Bounds on C₃¹⁶⁺ (isosceles triangle with apex angle 90°, R = 0.3 bohr) carried over from other molecules

Two electrons move in the continuum around fixed nuclei: C(1) and C(3) are each a distance R from C(2), at an angle of 90°, where R = 0.3. In atomic units Ĥ = h₁ + h₂ + 1/r₁₂, with h = −∇²/2 − 6/r_C(1) − 6/r_C(2) − 6/r_C(3). Energies omit the nuclear repulsion, 2·36/0.3 + 36/0.4243 ≈ 324.85. The point group is C2v, with C(1) at (0, 0.21, −0.07), C(2) at (0, 0, 0.14) and C(3) at (0, −0.21, −0.07). How well do certified results for other charges and sizes bound the energy E of its lowest singlet and triplet, with no new integral?

Bounds are rounded outwards (lower ones down, upper ones up), with L/κ and its weighted sum rounded down and the cost of missing charge up. Percentages come from the printed numbers.

Let another molecule have the certified lower bound L, and fit on some of these centres when enlarged κ times. Scaling gives κT − ΣZ/r + 1/r₁₂ ≥ L/κ with its charges Z, where T is the kinetic energy. Averaging over equivalent placings shares those charges out. From a library of solved molecules of comparable charge and size, a linear program picks some, with weights w that use no more repulsion than Ĥ has (Σw ≤ 1), and leave a share t = 1 − Σwκ ≥ 0 of T. If charges totalling z are missing once w is rounded down, they and tT are bounded like a hydrogenic atom, which costs z²/t for singlets and 5z²/(8t) for triplets. Then E is at least Σ wL/κ less that cost. Each row names a molecule, its charges and the centres that it is put on, and κ is the first two centres' distance here over that in the molecule (rounded up if irrational).

singlets of diatomics | L | κ | Z at C(1) | Z at C(2) | L/κ | w
Ne₂¹⁸⁺ (10, 10) on C(1), C(2) | −214.020 | 0.3/0.2 = 1.5 | 5 | 10 | −142.680 | 0.204
Ne₂¹⁸⁺ (10, 10) on C(1), C(2) | −154.873 | 0.3/0.4 = 0.75 | 5 | 10 | −206.498 | 0.17
O₂¹⁴⁺ (8, 8) on C(1), C(3) | −91.269 | 0.424264/0.6 ≈ 0.70711 | 8 | 0 | −129.074 | 0.375
F₂¹⁶⁺ (9, 9) on C(1), C(2) | −163.698 | 0.3/0.25 = 1.2 | 4.5 | 9 | −136.415 | 0.25
weighted sum |  | 0.99866625 | 5.995 | 5.99 | −146.7179 | 0.999

With z = 2·0.005 + 0.01 and t = 0.00133375, E ≥ −146.7179 − 0.3000 = −147.0179.

singlets of up to three centres | L | κ | Z at C(1) | Z at C(2) | L/κ | w
B₃¹³⁺ (5, 5, 5) on C(1), C(2), C(3) | −77.220 | 0.3/0.4 = 0.75 | 5 | 5 | −102.960 | 0.526
B₃¹³⁺ (5, 5, 5) on C(1), C(2), C(3) | −59.806 | 0.3/0.6 = 0.5 | 5 | 5 | −119.612 | 0.473
weighted sum |  | 0.631 | 4.995 | 4.995 | −110.7335 | 0.999

With z = 2·1.005 + 1.005 and t = 0.369, E ≥ −110.7335 − 24.6348 = −135.3683. From above, the library's best singlet trial function for this shape, that of B₃¹³⁺ (5, 5, 5) on C(1), C(2), C(3), with κ = 0.75, has T ≤ 29.528, 1/r₁₂ ≤ 3.101 and Σ1/r ≥ 6.578 at C(1)/C(3) and 8.813 at C(2), so E ≤ 29.528/0.75² + (3.101 − 12·6.578 − 6·8.813)/0.75 ≤ −119.123.

triplets of diatomics | L | κ | Z at C(1) | Z at C(2) | L/κ | w
Ne₂¹⁸⁺ (10, 10) on C(1), C(3) | −138.079 | 0.424264/0.5 ≈ 0.84853 | 10 | 0 | −162.728 | 0.324
NeO¹⁶⁺ (10, 8) on C(2), C(1) | −137.239 | 0.3/0.25 = 1.2 | 4 | 10 | −114.366 | 0.474
N₂¹²⁺ (7, 7) on C(1), C(3) | −73.831 | 0.424264/0.5 ≈ 0.84853 | 7 | 0 | −87.011 | 0.044
ON¹³⁺ (8, 7) on C(2), C(1) | −88.512 | 0.3/0.4 = 0.75 | 3.5 | 8 | −118.016 | 0.156
weighted sum |  | 0.99805904 | 5.99 | 5.988 | −129.1724 | 0.998

With z = 2·0.01 + 0.012 and t = 0.00194096, E ≥ −129.1724 − 0.3298 = −129.5022.

triplets of up to three centres | L | κ | Z at C(1) | Z at C(2) | L/κ | w
B₃¹³⁺ (5, 5, 5) on C(1), C(2), C(3) | −67.230 | 0.3/0.4 = 0.75 | 5 | 5 | −89.640 | 0.986
B₃¹³⁺ (5, 5, 5) on C(1), C(2), C(3) | −55.265 | 0.3/0.6 = 0.5 | 5 | 5 | −110.530 | 0.013
weighted sum |  | 0.746 | 4.995 | 4.995 | −89.8220 | 0.999

With z = 2·1.005 + 1.005 and t = 0.254, E ≥ −89.8220 − 22.3677 = −112.1897. From above, the library's best triplet trial function for this shape, that of B₃¹³⁺ (5, 5, 5) on C(1), C(2), C(3), with κ = 0.75, has T ≤ 36.593, 1/r₁₂ ≤ 1.980 and Σ1/r ≥ 7.136 at C(1)/C(3) and 6.886 at C(2), so E ≤ 36.593/0.75² + (1.980 − 12·7.136 − 6·6.886)/0.75 ≤ −101.569.

Solving this system directly shows the losses. In brackets is each bound's distance from the direct upper bound, relative to the ionization energy (the ion's ground energy, from a separate trial function, less this level's upper bound: −61.759 + 119.403 = 57.644 for ¹A₁, −61.759 + 101.982 = 40.223 for ³B₂):

spin | direct enclosure | direct, without electron repulsion | carried lower bounds | carried upper bound
singlet | [−119.4036624, −119.4035899] | −123.566 (7.2%) | −147.0179 (48%), −135.3683 (28%) | −119.123 (0.49%)
triplet | [−101.982191, −101.982066] | −104.585 (6.5%) | −129.5022 (68%), −112.1897 (25%) | −101.569 (1.0%)

The carried bounds alone put the triplet at least 6.9333 above the singlet.